Delsarte–Yudin bounds for 160 particles on the sphere S¹⁷ with the Riesz repulsion 1/r⁶

N = 160 classical particles lie on the unit sphere in ℝ¹⁸, and r is the chord between two. The energy E sums 1/r⁶ over all 12720 pairs, and E₀ is its minimum.

Bounds are rounded outwards (lower ones down, upper ones up). Gaps come from the printed bounds, and shares of the gap are rounded so that they add up.

With t = x·y = 1 − r²/2, a pair has f(t) = 1/(2 − 2t)³. The zonal polynomials of S¹⁷ are P₁ = t, P₂ = (18t² − 1)/17, P₃ = (20t³ − 3t)/17, P₄ = (440t⁴ − 120t² + 3)/323, … By the addition theorem, each structure factor S_k = 1 + (1/80) Σ_pairs P_k(t) is a sum of squares. For h = Σ c_k P_k,
E = 12800 c₀ − 80 h(1) + Σ_pairs (f − h) + 80 Σ_(k≥1) c_k S_k,
so E₀ ≥ 12800 c₀ − 80 h(1) if h ≤ f and c₁, c₂, … ≥ 0.

Where should h touch f? The uniform moments are ⟨t^j⟩ = 0, 1/18, 0, 1/120, … If S₁ to S_m vanished, a particle's 159 partners would have Σ t^j = 160⟨t^j⟩ − 1 = −1, 71/9, −1, 1/3, … up to j = m. Rule m, the Gauss or Radau quadrature for these sums, puts w partners at each root t of a polynomial. As f's derivatives are nonnegative, its Hermite interpolant there is an h ≤ f. Each has c_k ≥ 0, and proves E₀ ≥ 80 Σ w f. The last column is the rule's own 1 + Σ w P_(m+1)(t), which no real configuration can make negative. All entries are calculated from the unrounded t and w.
m | polynomial | t (w) | f(t) | lower bound | S_(m+1)
1 | 159t + 1 | −0.006 (159) | 0.1227 | 1560 | −8.3
2 | (t + 1)(711t − 31) | −1 (7.6), 0.044 (151.4) | 0.01563, 0.1429 | 1740 | −7.8
3 | 1269t² + 153t − 62 | −0.289 (60.76), 0.169 (98.24) | 0.05831, 0.2177 | 1994.2 | 0.24
At m = 4 the rule needs w = −0.26 at t = −1. Rule 3 has S₅ = 1.5, S₆ = 1.3, S₇ = 0.83, S₈ = 0.91, S₉ = 1.1, and nothing negative up to k = 16, so by duality those degrees add nothing.

For an explicit h of degree 3, round the nodes to −0.3, −0.3, 0.15, 0.15 (doubled where h is tangent). Calculated unrounded and shown to 5 decimals, f's divided differences are
order 0: 0.0569, 0.0569, 0.20354, 0.20354
order 1: 0.1313, 0.32588, 0.71838
order 2: 0.4324, 0.87223
order 3: 0.97739
h = 0.0569 + 0.1313(t + 0.3) + 0.4324(t + 0.3)² + 0.97739(t + 0.3)²(t − 0.15)
= 0.12201 + 0.39074t + 0.87223t² + 0.97739t³
= 0.17046 + 0.53735 P₁ + 0.82377 P₂ + 0.83078 P₃.
Here f − h = (t + 0.3)²(t − 0.15)² f⁽⁴⁾(ξ)/24 ≥ 0, h(1) = 2.36236 and E₀ ≥ 1992.

The best of 204 numerical descents has, numerically, 160 inequivalent sites, with t from −0.521 to 0.315. Its verified energy gives 1994.2 ≤ E₀ ≤ 2020.1. Random positions average 2490.6, so the correlation energy (the amount that the upper bound saves) is 470.5. Relative to the correlation energy, the gap is 98% at degree 1, 60% at 2 and 5.5% at 3.

Of the remaining gap of 25.9, Σ (f − h) supplies 95.0% (all shares are uncertified, and from unrounded values). Here the trial's pairs are assigned to the relaxed optimum's nearest shell in t:
r | partners, relaxed | partners, trial | share of gap
1.289 | 98.2 | 98.38 | 59.9%
1.606 | 60.8 | 60.63 | 35.1%
The S_k supply 5.0%. Forbidding P_k at degree 3 adds the last column to the relative gap. A 0 means zero within the solvers' tolerance.
k | c_k | relaxed S_k | trial S_k | share of gap | loss
1 | 0.550 | 0 | 2.0×10⁻⁶ | under 0.1% | 302%
2 | 0.854 | 0 | 0.0011 | 0.3% | 92%
3 | 0.914 | 0 | 0.016 | 4.7% | 54%

No slack term can exceed the gap, so a ground state has every r ≥ 0.57 (by interval bounds on the last f − h; the trial's least is 1.171).